The vertical singlet–triplet gap of borole, by partitioning

Borole, C₄H₅B, is the planar ring BH–CH–CH–CH–CH, numbered 1 to 5 in that order. The ring atoms lie on a circle in the yz plane, with z pointing from its centre to B1 and numbers increasing from +z towards +y, and outside bonds are radial. Its bonds, and their symmetric copies, are B1–C2 = 1.59, C2–C3 = 1.35, C3–C4 = 1.51, B–H = 1.19 and C–H = 1.09 Å. Ĥ is the Coulomb Hamiltonian of 4 π electrons (30 more are frozen) in 5 orbitals: π₁² π₂² of Hartree–Fock (RHF) in cc-pVDZ, and the 3 virtual π combinations closest to the STO-3G space. Its rounded integrals define a finite-basis problem, not the continuum one. Energies are in mEh, with totals counted from E(RHF) = −179.020 Eh. The Fock levels are π₁ −452 (28% each on C3 and C4), π₂ −310 (31% each on C2 and C5), π₃ 118 (46% on B1), π₄ 368 (31% each on C3 and C4) and π₅ 375 (48% on B1). Percentages are uncertified weights of orbitals on atoms and, below, of vectors in excitations i → a of the RHF determinant (only the largest are listed). The active orbitals are then relaxed to minimize the mean energy of the two states below (CASSCF), and keep their names.

Bound G = E(triplet) − E(singlet) between the lowest states of each spin in these orbitals (labels in C₂v), from growing sets of perturbatively selected configurations. Bounds are rounded outwards. Widths are taken from the printed bounds; other table entries, intermediate steps and diagnostics use unrounded values.

As an exception, the bounds on G come from the printed bounds on the two energies. The Ritz bound U is rounded up.

Each set starts from the heaviest configuration in its spin's lowest state, as found by an untimed diagonalization. The kept configurations give a Ritz bound U, with residual r. Replacing Ĥ's block among the others by anything smaller gives a lower bound, as a small Schur complement. Two choices are a flat floor q, and a scaled diagonal U + κ(D − U), with D each configuration's mean energy. The best q and κ are found from that whole block, and proved by Cholesky factorizations. For small r, the scaled bound is usually about U − e₂/κ, where e₂ = Σr²/(D − U) is the second-order correction.

The singlet (28 ¹A₁ states) starts from RHF's occupations. Its largest second-order terms are 16.8 (π₁ π₂ → π₃ π₄), 7.85 (π₂² → π₄²) and 6.53 (π₁² → π₃²). With a residual norm of 193.94 and q = 138, the flat bound is 70.00 − √(68.00² + 193.94²) ≈ −135.6.
kept | ms | U | ‖r‖ | q | flat bound | e₂ | κ | scaled bound | state that limits κ
1 | 4 | 2.1 | 194 | 138 | −135.6 | 52.7 | 0.33 | −105.7 | 42% π₂² → π₃²
3 | 4 | −12.9 | 179 | 173 | −135.1 | 46.6 | 0.45 | −102.7 | 31% π₂² → π₃²
4 | 4 | −21.7 | 164 | 243 | −109.5 | 33.3 | 0.52 | −84.2 | 20% π₁ → π₃
6 | 4 | −33.9 | 138 | 260 | −92.2 | 20.6 | 0.62 | −67.6 | 49% π₁ → π₃
9 | 4 | −43.9 | 116 | 272 | −88.9 | 13.6 | 0.66 | −65.8 | 51% π₁ → π₃
13 | 4 | −55.4 | 49.4 | 277 | −63.6 | 1.88 | 0.68 | −58.4 | 48% π₁ → π₃
With 9 kept, the scaled bound is 8.3 under the uncertified −57.478, and the flat one 31. Plain U − e₂ is no bound: with 1 kept it gives −50.6, above that −57.478.

The triplet (24 ³B₂ states) starts from π₂ → π₃. Its largest second-order terms are 17.3 (π₁ → π₄), 7.05 (π₁ π₂ → π₃ π₅) and 6.82 (π₁ π₂² → π₃² π₄). With a residual norm of 159.86 and q = 199, the flat bound is 131.98 − √(67.02² + 159.86²) ≈ −41.4.
kept | ms | U | ‖r‖ | q | flat bound | e₂ | κ | scaled bound | state that limits κ
1 | 4 | 65.0 | 160 | 199 | −41.4 | 48.9 | 0.38 | −21.6 | 38% π₁ π₂ → π₃²
2 | 4 | 48.5 | 146 | 201 | −40.9 | 34.5 | 0.42 | −16.2 | 38% π₁ π₂ → π₃²
3 | 4 | 41.2 | 135 | 201 | −36.2 | 24.9 | 0.43 | −8.8 | 40% π₁ π₂ → π₃²
7 | 4 | 29.4 | 106 | 225 | −19.0 | 12.3 | 0.54 | 7.0 | 36% π₁ π₂ → π₃²
8 | 4 | 23.4 | 77.7 | 226 | −4.1 | 6.84 | 0.55 | 10.8 | 35% π₁ π₂ → π₃²
11 | 4 | 19.7 | 56.5 | 226 | 3.0 | 3.63 | 0.55 | 12.5 | 35% π₁ π₂ → π₃²
With 8 kept, the scaled bound is 3.8 under the uncertified 14.632, and the flat one 19. Plain U − e₂ is no bound: with 1 kept it gives 16.1, above that 14.632.

Factorizations show that no other symmetry of either spin in this space falls below its bound. Row by row, with the better lower bound, G lies in [−23.7, 170.7], [−3.3, 151.2], [12.9, 125.4], [40.9, 97.0], [54.7, 89.2] and [67.9, 78.1]. The last is [1.84, 2.13] eV, with a width of 14% of the uncertified |G| = 72.11 mEh. In this space the singlet is lower, as row 3 is the first to show.